Diffusion coefficient of a generalized exclusion process with up to 2 particles a site

Each site of an infinite chain holds 0 to 2 particles. Strings of adjacent sites change at these rates:
10 ⇌ 01: 2 both ways
11 ⇌ 02: 1 both ways
20 ⇌ 11: 1 both ways
21 ⇌ 12: 1 both ways
In equilibrium the sites are independent, and 0, 1, 2 have probabilities 1/7, 2/7, 4/7. Particles are conserved, so there is no gap: if nothing else is conserved, hydrodynamics predicts that a wave of small wave number k relaxes at the rate Dk². Bound the Green–Kubo coefficient D.

Bounds are rounded outwards (lower ones down, upper ones up). Percentages come from the printed bounds, and the one after “at least” is rounded down.

The density is 10/7, and the particle number's variance per site is χ = 26/49. By the Varadhan–Spohn formula, Dχ is the infimum of ΣPc(d + δG)². The sum is over the forward moves, of probability P, rate c and particle displacement d, and δG is the change in any weighted count G of local patterns. G = 0 gives Dχ ≤ (2/49)(2) + (4/49) + (4/49) + (8/49) = 20/49, so D ≤ 10/13.

Upper bounds. Let N count a pattern, with * for any site. Scaling one count optimally removes b²/A, where b = ΣPc·d·δG and A = ΣPc·δG². For G = N(12) − N(21), the flux Pc splits by (d, δG) as (1, −1): 144/2401, (1, 0): 540/2401, (1, 1): 32/343, (1, 2): 72/2401. The distinct gains from a pattern of up to 3 sites that contains no 0, alone or less its mirror image:
G | b | A | D ≤
N(12) | 16/343 | 512/2401 | 0.7500
N(112) | 32/2401 | 0.1792 | 0.7674
N(122) | 64/2401 | 0.1382 | 0.7596
N(12) − N(21) | 32/343 | 656/2401 | 0.7092
N(112) − N(211) | 64/2401 | 0.1023 | 0.7562
N(122) − N(221) | 128/2401 | 0.1806 | 0.7396
Together, N(12) − N(21) and N(1*2) − N(2*1) have A = [[656,−128], [−128,672]]/2401 and b = (32/343, 0). The weights −A⁻¹b = (−294/829, −56/829) remove b·A⁻¹b, and give D ≤ 0.7069.

Lower bounds. Take other reversible rates a, of either sign, on the same moves, such that forward minus backward rates in a window equal h(window less its last site) − h(window less its first). Then ΣPa·δG = 0 for every G, and Cauchy–Schwarz gives Dχ ≥ (ΣPad)²/Σ(Pa²/c).
With each rule padded to 2 sites, take a = 1 for 10→01, 3 for 11→02, 3 for 20→11, 2 for 21→12. Then h = [1] + 3[2], where brackets test a pattern. So Dχ ≥ (6/7)²/(15/7), and D ≥ 42/65.
With each rule padded to 4 sites, take a = 10 for 0100→0010, 15 for 0101→0011, 8 for 0102→0012, 15 for 1100→1010, 20 for 1101→1011, 13 for 1102→1012, 8 for 2100→2010, 13 for 2101→2011, 6 for 2102→2012, 11 for 0110→0020, 13 for 0111→0021, 15 for 0112→0022, 9 for 1110→1020, 11 for 1111→1021, 13 for 1112→1022, 6 for 2110→2020, 8 for 2111→2021, 10 for 2112→2022, 11 for 0200→0110, 9 for 0201→0111, 6 for 0202→0112, 13 for 1200→1110, 11 for 1201→1111, 8 for 1202→1112, 15 for 2200→2110, 13 for 2201→2111, 10 for 2202→2112, 5 for 0210→0120, 7 for 0211→0121, 7 for 0212→0122, 7 for 1210→1120, 9 for 1211→1121, 9 for 1212→1122, 7 for 2210→2120, 9 for 2211→2121, 9 for 2212→2122. Then h = 10[*1*] + 5[*11] − 2[*12] + 11[*2*] + 2[*21] + 4[*22] − 5[1*1] + 2[1*2] + 5[11*] − 4[111] − 9[112] + 2[12*] + 5[121] − 4[122] + 2[2*1] + 5[2*2] − 2[21*] − 9[211] − 5[212] + 4[22*] − 4[221] − 9[222]. So Dχ ≥ (172/49)²/(33.123), and D ≥ 0.7010.

Optimizing over all patterns, or all such rates, within a window:
sites | independent choices of a | D ≥ | D ≤ | seconds
2 | 2 | 0.6461 | 0.7092 | 0.01
3 | 2 | 0.6461 | 0.7065 | 0.01
4 | 8 | 0.7013 | 0.70607 | 0.09
5 | 16 | 0.7023 | 0.70601 | 1
6 | 54 | 0.70542 | – | 0.5

So 0.70542 ≤ D ≤ 0.70601, a width of 0.084% of the upper bound. The uncorrelated estimate G = 0 is too high by at least 8.9%. With the same rates at other densities (a on 5 sites, G on 4):
density | bound from G = 0 | D ≥ | D ≤
26/103 | 1.287 | 1.247 | 1.252
14/19 | 0.9190 | 0.8289 | 0.8384
78/43 | 0.8197 | 0.7997 | 0.8005
666/343 | 0.9119 | 0.9084 | 0.9086